Weighted clusters for a compass–Heisenberg-type model on the doubly decorated square lattice, K = (1, 1), J = 0.3

Spins 1/2 with Pauli matrices σ = (X, Y, Z) sit on the infinite square lattice with two extra sites in a row on every bond. Its 2D cell has five sites (A, B1 to B4), and B4(0,1) is B4 shifted by (0,1) cells. Each cell's six bonds form two symmetry classes:
class 1, K₁ = 1: x-bonds A–B1, A–B2; y-bonds A–B3, A–B4 (making four-arm stars)
class 2, K₂ = 1: x-bond B3–B4(0,1); y-bond B1–B2(1,0) (making dimers)
H = Σ K σᵞᵢσᵞⱼ + J Σ σᵢ·σⱼ counts each bond once, with J = 0.3. Here γ is the bond's own axis. Bound the ground-state energy per site, e.

Bounds are rounded outwards (lower ones down, upper ones up). Gaps and percentages come from the printed numbers.

Let k₁, k₂ be the means of ⟨σᵞσᵞ⟩ over each class and c₁, c₂ those of ⟨σ·σ⟩ over each class. Then e = 0.8 k₁ + 0.4 k₂ + 0.24 c₁ + 0.12 c₂. A symmetry that permutes the bonds' axes permutes X, Y and Z with them, by a rotation that includes time reversal if the permutation is odd. One bond is diagonal in Bell states, with levels −1.9, −0.7, 1.3, 1.3. Term by term, e ≥ −(6/5) × 1.9 = −2.2800.

Any state bounds e from above. These repeat a unit along the given cell vectors, perhaps with commuting or disjoint gates on top, so that interval arithmetic can evaluate them on the infinite lattice.
optimized unit | repeated by | e ≤
ten unentangled spins | (1,1) (1,−1) | −0.96 + 10⁻⁶
ten spins with 12 commuting gates exp(−iθSᶻSᶻ), one a bond, in local axes | (1,1) (1,−1) | −1.2203
one 12-site and one 8-site cluster | (2,0) (0,2) | −1.2204
one 12-site and one 8-site cluster joined by three 4-site and one 2-site gate | (2,0) (0,2) | −1.2536

For Anderson's cluster bound, spread one cell's total couplings, 4 for k₁, 2 for k₂, 1.2 for c₁ and 0.6 for c₂, over the matching terms in a cluster, to make an operator W. Averaged over its symmetry copies, ⟨W⟩ = 5e in the ground state, so e ≥ λ/5 for its lowest eigenvalue λ. The weights can be tuned, and other terms added with weights that cancel over equivalent places, since neither changes that average. These are six of 43 clusters tried with tuned weights, each the best trade-off of bound and simplicity in its size range, except IV, picked as a weaker contrast:
I, A with three of its four neighbours and one further site: A, B1, B3, B4, B2(1,0)
II, B1 with its two neighbours and four further sites: B1, A, B2(1,0), B2, A(1,0), B3, B4
III, A with its four neighbours and four further sites: A, B1, B2, B3, B4, B1(−1,0), B2(1,0), B3(0,−1), B4(0,1)
IV, a class-2 bond with its two neighbours and six further sites: B3, B4(0,1), A, A(0,1), B4, B3(0,1), B3(0,−1), B4(0,2), A(0,−1), A(0,2)
V, A with its four neighbours and six further sites: A, B1, B2, B3, B4, B1(−1,0), B2(1,0), B3(0,−1), B4(0,1), A(0,1), A(0,−1)
VI, A with its four neighbours and eight further sites: A, B1, B2, B3, B4, B1(−1,0), B2(1,0), B3(0,−1), B4(0,1), A(1,0), A(−1,0), A(0,1), A(0,−1)

The table has certified lower bounds on e, with the number of free weights in brackets. The gap is from a row's best bound to the best trial state's energy, relative to that energy's magnitude, 1.2536.
cluster | sites | bonds by class | equal weights | tuned weights | added pair terms | added four-site terms | gap | seconds
I | 5 | 3+1 | −1.5846 | −1.4557 (2) | −1.4557 (5) | none free | 16% | 0.1
II | 7 | 5+1 | −1.4208 | −1.3664 (6) | −1.3333 (22) | −1.3280 (71) | 5.9% | 0.7
III | 9 | 4+4 | −1.3207 | none free | none free | none free | 5.4% | 0.1
IV | 10 | 6+3 | −1.4980 | −1.4486 (6) | −1.4443 (30) | not run | 15% | 1
V | 11 | 6+4 | −1.4301 | −1.3121 (6) | −1.3080 (32) | not run | 4.3% | 4
VI | 13 | 8+4 | −1.3941 | −1.2992 (2) | −1.2990 (7) | not run | 3.6% | 7
On VI, tuned weights close 68% of the gap from −1.3941 and added pair terms 0.14%. The 9 sites of III beat the 10 of IV by 0.1236.

Number the sites of VI from 1 to 13. Each row's terms share its weight evenly.
for | terms | equal weight | mean in a ground state of that W | tuned weight
k₁ | 1–2, 1–3, 1–4, 1–5 | 2 | −0.581 | 3.4
k₁ | 6–11, 7–10, 8–13, 9–12 | 2 | −0.814 | 0.6
k₂ | 2–7, 3–6, 4–9, 5–8 | 2 | −0.549 | 2
c₁ | 1–2, 1–3, 1–4, 1–5 | 0.6 | −1.320 | 1.1
c₁ | 6–11, 7–10, 8–13, 9–12 | 0.6 | −2.340 | 0.1
c₂ | 2–7, 3–6, 4–9, 5–8 | 0.6 | −1.474 | 0.6
Equal weights let c₁ be −2.340 on 6–11 but −1.320 on the equivalent 1–2. Tuning gives these two terms the weights 0.025 and 0.28, and both means become −1.296 in a mixture of the tuned W's lowest states. With these rounded weights, interval Cholesky factorization proves W ≥ −6.4985, so e ≥ −1.2997. The table's −1.2992 comes from a separate certificate, with the weights tuned to seven decimals.

The best lower bound is the table's entry for VI with added pair terms, whose certificate isn't printed. So −1.2990 ≤ e ≤ −1.2536, which is 0.2936 to 0.3390 below the unentangled state's −0.96. Diagonalizing 10 sites with periods (1,1) (1,−1) gives an uncertified −1.3142, which the lower bound rules out for the infinite lattice.
uncertified mean | optimum of cluster VI | best trial state | difference × coefficient in e
k₁ | −0.5542 | −0.5283 | 0.0207
k₂ | −0.7281 | −0.7184 | 0.0039
c₁ | −1.2933 | −1.2430 | 0.0121
c₂ | −2.1163 | −2.0445 | 0.0086
The last column adds up to 0.0453, which differs from cluster VI's gap of 0.0454 owing to rounding.

Retuning cluster V, without added terms, at other values of J gives these bounds, beside its uncertified means:
J | e ≥ | k₁ | k₂ | c₁ | c₂
−0.3 | −0.8709 | −0.52 | −0.76 | 0.28 | 0.68
−0.1 | −0.7878 | −0.58 | −0.73 | 0.07 | 0.68
0.1 | −0.9389 | −0.58 | −0.72 | −1.21 | −2.14
0.5 | −1.6941 | −0.54 | −0.76 | −1.31 | −2.18
0.7 | −2.0802 | −0.53 | −0.76 | −1.32 | −2.20
1.1 | −2.8583 | −0.51 | −0.76 | −1.33 | −2.22
Used as a trial state at another J, the original ground state has energy e + (0.8 c₁ + 0.4 c₂)(J − 0.3), which can't be below that row's bound. Since e ≤ −1.2536, J = 1.1 gives 0.8 c₁ + 0.4 c₂ ≥ (−2.8583 + 1.2536)/0.8 ≥ −2.006 and J = 0.1 gives 0.8 c₁ + 0.4 c₂ ≤ (−0.9389 + 1.2536)/(−0.2) ≤ −1.573.